Temple and Schur bounds for Fe₄ as a sulfide-bridged cubane

Sites 1, 2 are Fe³⁺ (s = 5/2); sites 3, 4 are Fe²⁺ (s = 2). H = Σ J Sᵢ·Sⱼ over 6 bonds (model values, cm⁻¹):
J = 280 on 1–4
J = 250 on 1–3, 2–3, 2–4
J = 150 on 1–2
J = 50 on 3–4
Bound E(S), the lowest energy of total spin S, and find the ground state's spin.

Bounds are rounded outwards (lower ones down, upper ones up), and the squared elements w and the terms of Schur's sum are rounded up. Errors and differences come from the printed numbers.

With S(…) summing spins, H is H₀ = 150 S₁·S₂ + 50 S₃·S₄ + 250 S(1,2)·S(3,4) plus V = 30 S₁·S₄. If S(1,2) and S(3,4) have spins a and b, H₀ has Kambe's levels ε = −50 a(a+1) − 100 b(b+1) + 125 S(S+1) − 1612.5. Also 30 S₁·S₄ ≥ −30×2×(5/2 + 1) = −210.

By Weyl, a sector's nth level is at least its nth ε − 210; ρ is this bound for n = 2. Its first Kambe state has ⟨H⟩ = η ≥ E, where each bond of V adds J × projection factors × the dot product of the groups it joins. V's squared elements w to other states follow from 6j symbols, and only nonzero ones are listed. Temple gives E ≥ η − Σw/(ρ − η) if η < ρ. The Schur complement gives E ≥ L if L < ρ and Σ w/(ε − 210 − L) ≤ η − L.

S = 1, 13 multiplets: (a, b) = (5, 4) at ε = −4862.5, (4, 4) at −4362.5, (3, 4) at −3962.5, (4, 3) at −3562.5, …
  η = −4862.5 + 30×(1/2)×(1/2)×(−24) = −5042.5, and ρ = −4572.5.
  To (4, 4) at −4362.5: w = 30²×11/36 = 275
  To (4, 3) at −3562.5: w = 30²×55/36 = 1375
  Temple: E ≥ −5042.5 − 1650/470 ≥ −5046.02.
  Schur: L = −5044.17 works, as 275/471.67 + 1375/1271.67 ≤ 0.584 + 1.082 = 1.666 ≤ 1.67.

S = 0, 5 multiplets: (a, b) = (4, 4) at ε = −4612.5, (3, 3) at −3412.5, (2, 2) at −2512.5, (1, 1) at −1912.5, …
  η = −4612.5 + 30×(1/2)×(1/2)×(−20) = −4762.5, and ρ = −3622.5.
  To (3, 3) at −3412.5: w = 30²×20/7 < 2572
  Temple: E ≥ −4762.5 − 2572/1140 ≥ −4764.76.
  Schur: L = −4764.76 works, as 2572/1142.26 ≤ 2.252 ≤ 2.26.

Diagonalization certifies −5043.99135 ≤ E(1) ≤ −5043.99134. Errors from that upper end, relative to η − E ≈ −5042.5 + 5043.99134 = 1.49134, with Schur and Ritz keeping the lowest Kambe states exactly:
  Weyl: ≥ −5072.5 (1912%)
  Temple: ≥ −5046.02 (136%)
  1 state: ≥ −5044.17 (12%), ≤ −5042.5 (100%)
  2 states: ≥ −5044.064 (4.9%), ≤ −5043.01 (66%)
  3 states: ≥ −5044.064 (4.9%), ≤ −5043.01 (66%)
  5 states: ≥ −5043.99143 (<0.01%), ≤ −5043.9900 (0.090%)
Second-order perturbation theory, −5042.5 − 275/500 − 1375/1300 ≈ −5044.11, is too low by 8.0% of η − E.

For other spins Weyl gives E(2) ≥ −4572.5 from (5, 4), E(3) ≥ −3822.5 from (5, 4), E(4) ≥ −2822.5 from (5, 4), and no less for the rest. So S = 1 is lowest, by between −4764.76 + 5043.99134 = 279.23134 and −4762.5 + 5043.99135 = 281.49135 cm⁻¹.